A particle in a polyomino of 18 squares

· A B · ·
C D E · ·
F G H I ·
J K L M N
O P Q · R

A to R are unit squares. Bound the lowest eigenvalue λ of the continuum −∇² in the lettered region, with ψ = 0 on its walls. Then bound the probabilities of some well-occupied squares.

Bounds, including those on probabilities, are rounded outwards (lower ones down, upper ones up). Gaps and the probabilities' ranges come from the printed bounds.

Enlarging the region lowers λ, so the enclosing 5×5 box gives λ ≥ π²(1/25 + 1/25) ≥ 0.7895. Rounding it into a disc of the same area 18 also lowers it (Faber–Krahn), so λ ≥ 2.4048²π/18 ≥ 1.009. Along a wall-to-wall chord of length ℓ, the kinetic energy is at least π²/ℓ² per unit probability. Summed over the axis-parallel chords through a point, 1/ℓ² is 1/25 + 1/25 = 2/25 in K and L; 1/25 + 1/16 = 41/400 in G, H and J; 1/16 + 1/16 = 1/8 in F; 1/25 + 1/9 = 34/225 in D, E, P and Q; 1/16 + 1/9 = 25/144 in C and O; 1/25 + 1/4 = 29/100 in A, B, M and N; and no less in I and R. So λ ≥ 2π²/25 ≥ 0.7895.

The inscribed 3×4 rectangle CDEFGHJKLOPQ gives λ ≤ 25π²/144 ≤ 1.714. A better trial state mixes the normalized ground states of three rectangles, each extended by zero: u₁ on CDEFGHJKLOPQ (3×4, level 1.714), u₂ on ABDEGHKLPQ (2×5, level 2.863) and u₃ on FGHIJKLM (4×2, level 3.085). Where they overlap, (∫uᵢuⱼ, ∫∇uᵢ·∇uⱼ) is (0.753, 1.13) for u₁u₂; (0.756, 0.934) for u₁u₃; (0.626, 0.634) for u₂u₃. These are rounded to the safe side, and ψ = 5u₁ + u₂ + u₃ has ∫ψ² ≥ 43.342 and ∫|∇ψ|² ≤ 70.706, so λ ≤ 1.632.

Hersch's method gives each shared edge its own number p, and adds p∫ψ² over that edge to the energy on one side and −p∫ψ² on the other, which changes nothing in total. Each square then separates into intervals with these Robin coefficients at their ends (∞ at walls), and λ is at least the lowest square's level. The table gives each interval's two coefficients and its ground state, with rounded constants and coordinates measured within the square, and adds up the exact levels, each rounded down.

square | x ends: ground state | y ends: ground state | level ≥
A | (∞, 0.47): sin(1.82x) | (−1.59, ∞): sinh(1.41(1−y)) | 3.323 − 1.993 = 1.330
B | (−0.47, ∞): sin(1.20(1−x)) | (−1.03, ∞): sinh(0.301(1−y)) | 1.431 − 0.091 = 1.340
C | (∞, −1.03): sinh(0.301x) | (−0.47, ∞): sin(1.20(1−y)) | −0.091 + 1.431 = 1.340
D | (1.03, 0.25): cos(1.03x − 0.79) | (−0.47, 1.59): sin(0.520(1−y) + 0.32) | 1.053 + 0.270 = 1.323
E | (−0.25, ∞): sin(1.39(1−x)) | (−0.83, 1.03): sinh(0.785(1−y) + 1.0) | 1.941 − 0.616 = 1.325
F | (∞, −0.71): sin(0.906x) | (0.1, 0.47): cos(0.718y − 0.14) | 0.821 + 0.515 = 1.336
G | (0.71, 0.21): cos(0.898x − 0.67) | (0.1, 0.47): cos(0.718y − 0.14) | 0.807 + 0.515 = 1.322
H | (−0.21, 1.3): sin(0.770(1−x) + 0.53) | (0.07, 0.83): cos(0.853y − 0.082) | 0.592 + 0.728 = 1.320
I | (−1.3, ∞): sinh(0.978(1−x)) | (−0.09, ∞): sin(1.51(1−y)) | −0.956 + 2.284 = 1.328
J | (∞, −0.71): sin(0.906x) | (0.81, −0.1): cos(0.711y − 0.85) | 0.821 + 0.505 = 1.326
K | (0.71, 0.21): cos(0.898x − 0.67) | (0.82, −0.1): cos(0.715y − 0.85) | 0.807 + 0.510 = 1.317
L | (−0.21, 1.22): sin(0.747(1−x) + 0.55) | (1.23, −0.07): cos(0.873y − 0.95) | 0.558 + 0.762 = 1.320
M | (−1.22, 2.21): sinh(1.14(1−x) + 0.57) | (∞, 0.09): sin(1.63y) | −1.309 + 2.644 = 1.335
N | (−2.21, ∞): sinh(2.15(1−x)) | (2.94, ∞): sin(2.45(1−y)) | −4.627 + 5.989 = 1.362
O | (∞, −0.72): sin(0.891x) | (∞, −0.81): sin(0.741y) | 0.794 + 0.548 = 1.342
P | (0.72, 0.2): cos(0.896x − 0.68) | (∞, −0.82): sin(0.722y) | 0.803 + 0.520 = 1.323
Q | (−0.2, ∞): sin(1.43(1−x)) | (∞, −1.23): sinh(0.850y) | 2.050 − 0.723 = 1.327
R | (∞, ∞): sin(πx) | (∞, −2.94): sinh(2.92y) | 9.869 − 8.545 = 1.324

Hence λ ≥ 1.317, set by K. Subdividing tightens this. Each row below uses the optimal p on its grid for the lower bound, and Rayleigh–Ritz with piecewise biquadratic functions for the upper one. Graded parts grow as 1:3:5:… from both ends.

parts per side | numbers p | functions | lower | upper | gap/upper | time
1 | 25 | 51 | 1.323 | 1.405 | 5.8% | 6 ms
2 equal | 122 | 245 | 1.354 | 1.396 | 3.0% | 20 ms
4 equal | 532 | 1065 | 1.373 | 1.393 | 1.4% | 40 ms
8 equal | 2216 | 4433 | 1.3827 | 1.3913 | 0.62% | 0.1 s
8 graded | 2216 | 4433 | 1.3861 | 1.3906 | 0.32% | 0.2 s
16 graded | 9040 | 18081 | 1.3891 | 1.3905 | 0.10% | 0.8 s

The certificate's 1.317 closes 81% of the gap between Faber–Krahn's 1.009 and the upper bound 1.3905.

Add a potential ±v where the ground state has probability P. As a trial state it gives λ(±v) ≤ λ ± vP, so with λ ≤ 1.3905, Hersch's lower bounds on λ(+v) and λ(−v) confine P.

place | v | λ(+v) ≥ | λ(−v) ≥ | proved range of P | best trial state
G | 0.2 | 1.4309 | 1.3438 | 20.2% to 23.4% | 21.8%
K | 0.2 | 1.4242 | 1.3502 | 16.8% to 20.2% | 18.6%
H | 0.2 | 1.4148 | 1.3602 | 12.1% to 15.2% | 13.6%
L | 0.2 | 1.4113 | 1.3637 | 10.4% to 13.4% | 11.9%